Sharing the kinetic energy among the terms of the potential −1/r + r³

In the continuum in three dimensions, H = −∇² + V(r) (ħ = 1, mass ½), with V(r) = −1/r + r³. Bound the lowest level E for ℓ = 1, ℓ = 3 and ℓ = 5 by splitting H into two one-term problems. Errors, in brackets, are relative to the kinetic energy.

Bounds are rounded outwards (lower ones down, upper ones up), and the scaled levels ε are rounded down. Errors come from the printed numbers.

Give each term a share x of T = −∇². The lowest level of a sum is at least the sum of the lowest levels, which by scaling are ε/x for −1/r and x^(3/5) ε for r³. Each ε is the level for coefficients of unit size. It depends on λ, where the centrifugal term is (λ² − ¼)/r². For −1/r, ε = −1/(1 + 2λ)². Validated node counts bound ε from below in the other cases. The best shares make ⟨T⟩ equal in the pieces' own ground states. Next, λ²/r² can have its own shares y, so that a piece's kinetic part is proportional to x(−d²/dr² − 1/(4r²)) + yλ²/r², and its own λ is λ√(y/x). The best y make the pieces agree on ⟨1/r²⟩ too. Moments are uncertified, as is a piece's slack, which is its energy in the true state minus its lowest level. Errors are measured from the middle of the true level's interval.

For ℓ = 1, λ = 1.5, and the true level has 5.27194 < E < 5.27195, ⟨T⟩ ≈ 3.91 and ⟨1/r²⟩ ≈ 1.03. With ε = −0.0625 and 6.19185, equal shares give −0.125 + 4.085, or E ≥ 3.96 (34%), and ⟨T⟩ ≈ 0.250 and 4.90. Shares 0.126 and 0.874 give −0.4960 + 5.7112, or E ≥ 5.215 (1.5%), with ⟨T⟩ ≈ 3.94 and 3.92, and ⟨1/r²⟩ ≈ 1.31 and 1.01. With both kinds of share:
term | x | y | own λ | ε | level | ⟨1/r²⟩ | share of slack
−1/r | 0.042 | 0.174 | 3.0531 | −0.0198028 | −0.47150 | 1.03 | 94%
r³ | 0.958 | 0.826 | 1.3928 | 5.8866 | 5.73699 | 1.04 | 6%
This sums to E ≥ 5.2654 (0.17%), so y removes 89% of the error. The radial function r exp(−½(r/b)²) has ⟨H⟩ ≈ 2.5/b² − 0.752253/b + 4.51352b³. At b = 0.799 that is 3.91603 − 0.94149 + 2.30227, so E ≤ 5.2769 (0.13%). The radial function r exp(−½(r/b)^2.1) has ⟨H⟩ ≈ 2.762372/b² − 0.785215/b + 3.86989b³. At b = 0.84 that is 3.91493 − 0.93478 + 2.29370, so E ≤ 5.2739 (0.050%).

For ℓ = 3, λ = 3.5, and the true level has 11.615876 < E < 11.615877, ⟨T⟩ ≈ 7.50 and ⟨1/r²⟩ ≈ 0.467. With ε = −0.015625 and 12.2734, equal shares give −0.031 + 8.097, or E ≥ 8.06 (47%), and ⟨T⟩ ≈ 0.0625 and 9.72. Shares 0.0456 and 0.9544 give −0.3427 + 11.9345, or E ≥ 11.591 (0.33%), with ⟨T⟩ ≈ 7.51 and 7.50, and ⟨1/r²⟩ ≈ 0.537 and 0.465. With both kinds of share:
term | x | y | own λ | ε | level | ⟨1/r²⟩
−1/r | 0.012 | 0.0541 | 7.4315 | −0.00397403 | −0.33117 | 0.468
r³ | 0.988 | 0.9459 | 3.4246 | 12.0328 | 11.94595 | 0.468
This sums to E ≥ 11.6147 (0.016%), so y removes 95% of the error. The radial function r³ exp(−½(r/b)^2.2) has ⟨H⟩ ≈ 5.691701/b² − 0.5754033/b + 7.225917b³. At b = 0.871 that is 7.502496 − 0.660624 + 4.774715, so E ≤ 11.61659 (0.0095%).

For ℓ = 5, λ = 5.5, and the true level has 18.367384 < E < 18.367385, ⟨T⟩ ≈ 11.5 and ⟨1/r²⟩ ≈ 0.316. With ε = −1/144 and 18.9161, equal shares give −0.01 + 12.48, or E ≥ 12.4 (52%), and ⟨T⟩ ≈ 0.0278 and 15.0. Shares 0.0246 and 0.9754 give −0.2823 + 18.6355, or E ≥ 18.353 (0.13%), with ⟨T⟩ ≈ 11.5 and 11.5, and ⟨1/r²⟩ ≈ 0.348 and 0.315. With both kinds of share:
term | x | y | own λ | ε | level | ⟨1/r²⟩
−1/r | 0.0057 | 0.0277 | 12.125 | −0.00156859 | −0.275191 | 0.315
r³ | 0.9943 | 0.9723 | 5.4388 | 18.7062 | 18.642152 | 0.316
This sums to E ≥ 18.36696 (0.0037%), so y removes 97% of the error. The radial function r⁵ exp(−½(r/b)^2.2) has ⟨H⟩ ≈ 8.47167314/b² − 0.4731445/b + 11.734104b³. At b = 0.86 that is 11.454399 − 0.550168 + 7.463547, so E ≤ 18.36778 (0.0034%).